Choosing moments to bound the energy of 1,6-diphenylhexatriene in the Hubbard model

The molecule is C₁₈H₁₆, with the SMILES C(=CC=Cc1ccccc1)C=Cc1ccccc1. Its 18 carbons, numbered in that order, have one π orbital each, and the 19 bonds are 1–2–…–10, 11–12–…–18, 1–11, 5–10 and 13–18. The Hamiltonian is H = −Σ tᵢⱼhᵢⱼ + U Σ nᵢ↑nᵢ↓, where hᵢⱼ = Σσ (c†ᵢσ cⱼσ + h.c.) hops along a bond. The hopping tᵢⱼ is 1.1 on 1–2, 3–4 and 11–12, 0.9 on 1–11, 2–3, 4–5 and 12–13, and 1 on the other bonds, with U = 6.

E₀ is the lowest energy of this finite lattice model with 18 π electrons. Which of 11 families of constraints raise a lower bound on it most?

Bounds are rounded outwards (lower ones down, upper ones up), and in the table of candidates, shares between 1.5% and 2% are rounded down. Unless stated otherwise, gaps and percentages come from the printed numbers.

The Hückel levels are ±2.148, ±2.121, ±1.790, ±1.482, ±1.197, ±1 (twice), ±0.860 and ±0.428, so 18 free electrons close a shell below a gap of 0.856, at a total of −24.05. With the interaction, the best determinant found, which breaks spin symmetry with |n↑ − n↓| up to 0.89, gives E₀ ≤ −6.102, and a matrix-product state of bond dimension 200 gives E₀ ≤ −8.120. Their difference, 2.018, serves as the correlation energy.

A ground state makes the matrix ⟨A†B⟩ positive semidefinite for A, B in any list of operators, and has ⟨A†(Σnᵢ − 18)⟩ = 0, so the least ⟨H⟩ under these conditions is a lower bound. The first list has 1, cᵢσ, nᵢ, nᵢ↑nᵢ↓, cᵢ↑cᵢ↓, the spins Sᵢ and their adjoints. Averaging over spin rotations, particle–hole conjugation and the eight permutations of the atoms that preserve H leaves 244 unknown moments, and the bound is −24.053, which up to rounding is no better than dropping the interaction. No state has the optimal moments found. They make atom 5 empty, single and double with probabilities p₀ = 0.000, p₁ = 1.000 and p₂ = 0.000, for which Cauchy–Schwarz limits √(⟨h₄₅⟩² + ⟨h₅₆⟩² + ⟨h₅,₁₀⟩²) to √(8p₁)(√p₀ + √p₂) = 0.00, yet they have √(0.771² + 1.228² + 1.228²) = 1.90.

At atom 5 the equations of motion are
  [c₅↑, H] = −0.9c₄↑ − c₆↑ − c₁₀↑ + 6n₅↓c₅↑,
  [n₅↓c₅↑, H] = 6n₅↓c₅↑ − 0.9(n₅↓c₄↑ − S⁻₅c₄↓ + c†₄↓c₅↑c₅↓) − (n₅↓c₆↑ − S⁻₅c₆↓ + c†₆↓c₅↑c₅↓) − (n₅↓c₁₀↑ − S⁻₅c₁₀↓ + c†₁₀↓c₅↑c₅↓).
They suggest some of these 11 candidates, each taken together with adjoints, spin-rotated images and i ↔ j:
- Hubbard operators: nᵢ↓cᵢ↑ on the 18 atoms
- hops: Σσ c†ᵢσ cⱼσ on the 19 bonds
- triplet pairs: cᵢ↑cⱼ↑ on the 19 bonds
- spin-dressed electrons: Sᶻᵢcⱼ↑ + S⁻ᵢcⱼ↓ on the 19 bonds
- charge-dressed electrons: nᵢcⱼ↑ on the 19 bonds
- electron triples: cᵢ↑cᵢ↓cⱼ↑ on the 19 bonds
- spin twists: Sᵢ×Sⱼ on the 19 bonds
- distant pair dressings: c†ₖ↓cᵢ↑cᵢ↓ on the 22 pairs i, k two bonds apart
- distant pairs: cᵢσ cₖσ′ on the 22 pairs i, k two bonds apart
- three-site operators: the spin-½ parts of c†cc, one factor per atom, on the 22 connected triples
- three-site density matrices: ρ ⪰ 0 on the 22 connected triples

Each round tries every candidate left. The table gives the share of the remaining gap that it closes, and the best is kept. A row ends when its family is kept. We stop after four rounds. Figures for sets whose bounds aren't printed use unrounded values.

candidate | round 1 | round 2 | round 3 | round 4
Hubbard operators | 89%
hops | 58% | 0% | 0% | 1.8%
triplet pairs | 0% | 0% | 0% | 0%
spin-dressed electrons | 0% | 52%
charge-dressed electrons | 73% | 21% | 3% | 21%
electron triples | 0% | 0% | 0% | 1%
spin twists | 0% | 0% | 26% | 0%
distant pair dressings | 0% | 1% | 2% | 6%
distant pairs | 0% | 0% | 22% | <0.1%
three-site operators | 0% | 15% | 40%
three-site density matrices | 86% | 29% | 31% | 6%

round | added | moments | largest block | seconds for the kept set | E₀ ≥ | gap/correlation energy
1 | Hubbard operators | 317 | 14 | 0.4 | −9.952 | 91%
2 | spin-dressed electrons | 572 | 27 | 0.8 | −8.995 | 43%
3 | three-site operators | 2437 | 69 | 21 | −8.641 | 26%
4 | charge-dressed electrons | 3273 | 82 | 43 | −8.530 | 20%

The spin-dressed electrons work together with the Hubbard operators: they raise the bound by under 0.001 in round 1, but by 0.957 in round 2. Once the Hubbard operators are in, the gain from three-site density matrices falls from 13.670 to 0.527. Leaving one family out of the final set multiplies its gap by 2.3 (Hubbard operators), 2.5 (spin-dressed electrons), 2.1 (three-site operators) and 1.27 (charge-dressed electrons).

Here are some uncertified moments of the optima found, beside the symmetry-averaged trial state's. Spin correlations are left out where the energy needn't fix them yet.

moment | round 1 | round 2 | round 4 | trial state
⟨n₁↑n₁↓⟩ | 0.060 | 0.061 | 0.061 | 0.060
⟨n₃↑n₃↓⟩ | 0.061 | 0.061 | 0.062 | 0.061
⟨n₄↑n₄↓⟩ | 0.058 | 0.060 | 0.062 | 0.060
⟨n₅↑n₅↓⟩ | 0.075 | 0.075 | 0.076 | 0.074
⟨n₆↑n₆↓⟩ | 0.059 | 0.061 | 0.063 | 0.064
⟨n₇↑n₇↓⟩ | 0.062 | 0.063 | 0.064 | 0.064
⟨n₈↑n₈↓⟩ | 0.061 | 0.062 | 0.064 | 0.063
⟨h₁₂⟩ | 1.002 | 1.019 | 1.035 | 1.101
⟨h₁,₁₁⟩ | 0.771 | 0.648 | 0.578 | 0.442
⟨h₃₄⟩ | 1.010 | 1.024 | 1.042 | 1.106
⟨h₄₅⟩ | 0.718 | 0.614 | 0.564 | 0.432
⟨h₅₆⟩ | 0.841 | 0.812 | 0.801 | 0.801
⟨h₆₇⟩ | 0.912 | 0.874 | 0.858 | 0.829
⟨h₇₈⟩ | 0.900 | 0.855 | 0.837 | 0.820
⟨S₁·S₂⟩ | – | −0.541 | −0.530 | −0.585
⟨S₁·S₁₁⟩ | – | −0.333 | −0.242 | −0.138
⟨S₃·S₄⟩ | – | −0.546 | −0.534 | −0.588
⟨S₄·S₅⟩ | – | −0.311 | −0.217 | −0.124
⟨S₅·S₆⟩ | – | −0.410 | −0.349 | −0.361
⟨S₆·S₇⟩ | – | −0.458 | −0.404 | −0.391

With the multipliers checked in interval arithmetic, the families kept give −8.530 ≤ E₀ ≤ −8.120. For other values of U, here is the bracket with the first list and Hubbard operators, and the share of it that one more family closes.

U | 1 | 2 | 4 | 8 | 16
E₀ ≤ | −19.866 | −16.320 | −11.163 | −6.304 | −3.275
E₀ ≥ | −20.069 | −16.988 | −12.696 | −8.099 | −4.504
hops | 0% | 0% | 0% | 0% | 0%
triplet pairs | 0% | 0% | 0% | 0% | 0%
spin-dressed electrons | 52% | 55% | 53% | 53% | 56%
charge-dressed electrons | 24% | 23% | 22% | 20% | 16%
electron triples | 0% | 0% | 0% | 0% | 0%
spin twists | 0% | 0% | 0% | 0% | 0%
distant pair dressings | 8% | 5% | 2% | 1% | 0.1%
distant pairs | 0% | 0% | 0% | 0% | 0%
three-site operators | 15% | 16% | 17% | 12% | 6%
three-site density matrices | 10% | 14% | 21% | 37% | 54%